Ground state of 17 particles with the inverse-cube repulsion 1/r³ on an oblate spheroid

17 identical classical particles lie on the spheroid ρ² + (z/0.25)² = 1 (ρ is the distance from the z axis). Each of the 136 pairs adds v = 1/r³, with r the straight-line distance. Enclose the lowest energy E₀ over all configurations.

Bounds, including the cost of any other n, are rounded outwards (lower ones down, upper ones up). Gaps come from the printed bounds.

The tangent in r² at r = 1.46 gives v ≥ 0.8033 − 0.22612r² (rounded outwards). All points lie in a ball of squared radius 1, so Σ_pairs r² ≤ 289, and E₀ ≥ 43. A regular 17-gon at ρ = 1 has the distances 0.367, 0.722, 1.053, 1.347, 1.596, 1.79, 1.924, 1.991. Unrounded, they give v = 20.15, 2.652, 0.8568, 0.4088, 0.2460, 0.1743, 0.1405, 0.1266, so E₀ ≤ 421.

The best of 600 numerical descents (point group C1), with its particles grouped by place on the meridian, and with distances and energies from the unrounded positions:
particles | ρ | z | azimuths φ (°) | nearest r | Σv within
3 | 0.43 | 0.226 | 63 183 303 | 0.62 | 7.25
11 | 1 | −0.01 to 0.01 | 0 33 66 98 131 164 196 229 262 295 327 | 0.562 | 76.67
3 | 0.43 | −0.226 | 3 123 243 | 0.62 | 7.25
Pairs between rows add 44.88 (1 with 2), 28.02 (1 with 3), 44.88 (2 with 3). The total, verified and rounded up, gives E₀ ≤ 208.95.

Let K(x, x′) = Σ_m K_m(s, s′) cos m(φ − φ′), s being the place on the meridian. If each K_m is a positive semidefinite form in a few functions of s, then Σ_ij K, with i = j included, is a sum of squares. Subtracting it and sharing the one-body terms among the pairs gives E₀ ≥ 136 min [v − 2K(x, x′) + W(x) + W(x′)] with W = −K(x, x)/16. With functions adapted to the trial configuration above, a semidefinite program picks K at sampled positions, and the minimum is then bounded rigorously on small cells that cover all positions. Its dual, the relaxed optimum, is a pair distribution that no configuration need have. The table gives its (uncertified) particle count and mean z in zones cut midway between the rows above. Gaps are relative to 17a|v′(a)| = 287, with a = 0.562 the median nearest distance.
functions for m = 0, 1, … | relaxed optimum | lower bound | gap | seconds
4 1 1 1 | 0.5 at 0.25, 15.89 at ≈0, 0.61 at −0.25 | 118.7 | 31% | 6.7
4 3 2 1 1 1 | 1.88 at 0.23, 13.19 at ≈0, 1.93 at −0.23 | 176.7 | 11% | 7.2
6 5 4 3 2 1 1 1 1 | 2.78 at 0.23, 11.43 at ≈0, 2.79 at −0.23 | 203.28 | 2.0% | 8.9
10 7 7 5 5 3 3 2 1 1 1 1 | 3 at 0.23, 11 at ≈0, 3 at −0.23 | 208.61 | 0.12% | 14
12 10 9 8 7 7 6 5 4 3 3 2 2 1 1 1 | 3 at 0.23, 11 at ≈0, 3 at −0.23 | 208.78 | 0.059% | 21

A harmonic costs nothing on a thin ring where its own sum vanishes. On the trial's largest row, the unrounded angles give Σ_ij cos m(φ − φ′) = 1×10⁻⁶, 0, 0, 1×10⁻⁸, 0.002, 0.002, 2×10⁻⁸, 0, 2×10⁻⁹, 0.0001, 120.98, 0.0001, 6×10⁻⁹, 0 for m = 1 to 14. Most of the best kernel's gap of 0.17 is lost in passing from sampled positions to whole cells.

The number n of particles with |z| < 0.25 cos(9π/32) ≈ 0.159 is 11 in the trial and 11 in the best kernel's relaxed optimum. Once n is fixed, pairs with two, one or no particles there can have separate minima. For n = 11 a new kernel gives 55 × 1.50917 + 66 × 1.56462 + 15 × 1.50301 ≥ 208.81. One more kernel is made for n = 0 to 10 together and one for n = 12 to 17 together (61 s in all), and each n takes the best bound from any kernel, the earlier ones included:
n | E, at least
0 to 8 | 226.15
9 | 220.05
10 | 213.29
11 | 208.81
12 | 212.62
13 | 220.49
14 to 17 | 227.46
Every ground state thus has n = 11, and any other n costs at least 3.6 more. In all, 208.81 ≤ E₀ ≤ 208.95, a gap of 0.049% against the tangent's 58%.